Anisotropic two-mode Rabi model with a Kerr term: bounds on ⟨a†a⟩

A doublet (σz = ±1, σ₊ = σ₋† = |↑⟩⟨↓|) couples to untruncated oscillators a and b. In units of a's quantum,
H = a†a + b†b + σz + 0.05a†²a² + 0.3(abσ₊ + a†b†σ₋) + 0.25(a†b†σ₊ + abσ₋).
Enclose ⟨a†a⟩ in the lowest of the states that H connects to |0,0,↑⟩ (no quanta in a, none in b).

Bounds are rounded outwards (lower ones down, upper ones up), and pivots are rounded down. Widths come from the printed numbers.

abσ₋ annihilates |0,0,↑⟩, and a†b†σ₋ and a†b†σ₊ alternately generate |0,0,↑⟩, |1,1,↓⟩, |2,2,↑⟩, |3,3,↓⟩, |4,4,↑⟩, …. In this chain d(n) = ⟨n|H|n⟩ and β(n) = ⟨n−1|H|n⟩², counting sites from 0.
|2j,2j,↑⟩: d(2j) = 2j + 2j + 1 + 0.05(2j)(2j−1) = 0.2j² + 3.9j + 1, β(2j) = 0.0625(2j)².
|2j+1,2j+1,↓⟩: d(2j+1) = (2j+1) + (2j+1) − 1 + 0.05(2j+1)(2j) = 0.2j² + 4.1j + 1, β(2j+1) = 0.09(2j+1)².
Thus d = 1, 1, 5.1, 5.3, 9.6, 10, 14.5, 15.1, … and β = 0, 0.09, 0.25, 0.81, 1, 2.25, 2.25, 4.41, ….

The lowest state is a trial state for H + εa†a, whose lowest level therefore obeys E(ε) ≤ E(0) + ε⟨a†a⟩. So E(0) is needed from above, and E(±ε) from below. The state ψ = (45, −50, 6, −1) has Σψ² = 4562 and Σdψ² = 2025 + 2500 + 183.6 + 5.3 = 4713.9, and the links subtract 2(2250√0.09 + 300√0.25 + 6√0.81) ≥ 1660.8, so ⟨H⟩ ≤ (4713.9 − 1660.8)/4562 ≤ 0.6693. Its own value of a†a, (2500 + 72 + 3)/4562 ≈ 0.564, is no bound.

For ε = 0.05, d(2j) = 0.2j² + 4j + 1 and d(2j+1) = 0.2j² + 4.2j + 1.05. For any weight q > 0, a link can lower the energy by at most qψ(n)² + (β/q)ψ(n−1)², by a completed square. So H ≥ diag R, with R(n) = d(n) − q(n) − β(n+1)/q(n+1) and q(0) = 0. The weights q(2j) = 1.25(2j) and q(2j+1) = 1.25(2j+1) give
R(2j) = 0.2j² + 4j + 1 − 1.25(2j) − 0.072(2j+1) = 0.2j² + 1.356j + 0.928,
R(2j+1) = 0.2j² + 4.2j + 1.05 − 1.25(2j+1) − 0.05(2j+2) = 0.2j² + 1.6j − 0.3.
Beyond site 3, R(n) ≥ R(5) = 3.7 ≥ x = 0.696, so there the pivots of H − x, eliminated inwards by p(n) = d(n) − x − β(n+1)/p(n+1), are at least q(n). From q(4) = 5, rounding down:
p(3): 4.754 − 1/5 → 4.554
p(2): 4.504 − 0.81/4.554 → 4.3261
p(1): 0.354 − 0.25/4.3261 → 0.2962
p(0): 0.304 − 0.09/0.2962 → 0.0001
All are positive, so E(0.05) ≥ 0.696.

For ε = −0.05, d(2j) = 0.2j² + 3.8j + 1 and d(2j+1) = 0.2j² + 4j + 0.95. The same q gives R(2j) = 0.2j² + 1.156j + 0.928 and R(2j+1) = 0.2j² + 1.4j − 0.4. Beyond site 3, R(n) ≥ R(5) = 3.2 ≥ x = 0.6399, and from q(4) = 5:
p(3): 4.5101 − 1/5 → 4.3101
p(2): 4.3601 − 0.81/4.3101 → 4.1721
p(1): 0.3101 − 0.25/4.1721 → 0.2501
p(0): 0.3601 − 0.09/0.2501 → 0.0002
So E(−0.05) ≥ 0.6399.

Hence ⟨a†a⟩ ≥ (0.696 − 0.6693)/0.05 = 0.534 and ⟨a†a⟩ ≤ (0.6693 − 0.6399)/0.05 = 0.588. With more digits in the energies, and ⟨a†a⟩ ≈ 0.560 as the scale:
last site kept | ε | lower | upper | width/⟨a†a⟩
1 | ±0.1 | −0.01 | 1.17 | 2.1
1 | ±0.01 | −4.9 | 6.1 | 20
1 | ±0.001 | −54 | 55 | 195
3 | ±0.1 | 0.516 | 0.604 | 0.16
3 | ±0.01 | 0.550 | 0.571 | 0.038
3 | ±0.001 | 0.50 | 0.63 | 0.23
6 | ±0.1 | 0.517 | 0.603 | 0.15
6 | ±0.01 | 0.5561 | 0.5648 | 0.016
6 | ±0.001 | 0.56001 | 0.56088 | 0.0016

The curvature −E″(0) ≈ 0.86 adds about 0.86|ε| to the width at small ε, while errors in the energies are divided by |ε|. From the row with last site 6 and ε = ±0.001, 0.56001 ≤ ⟨a†a⟩ ≤ 0.56088.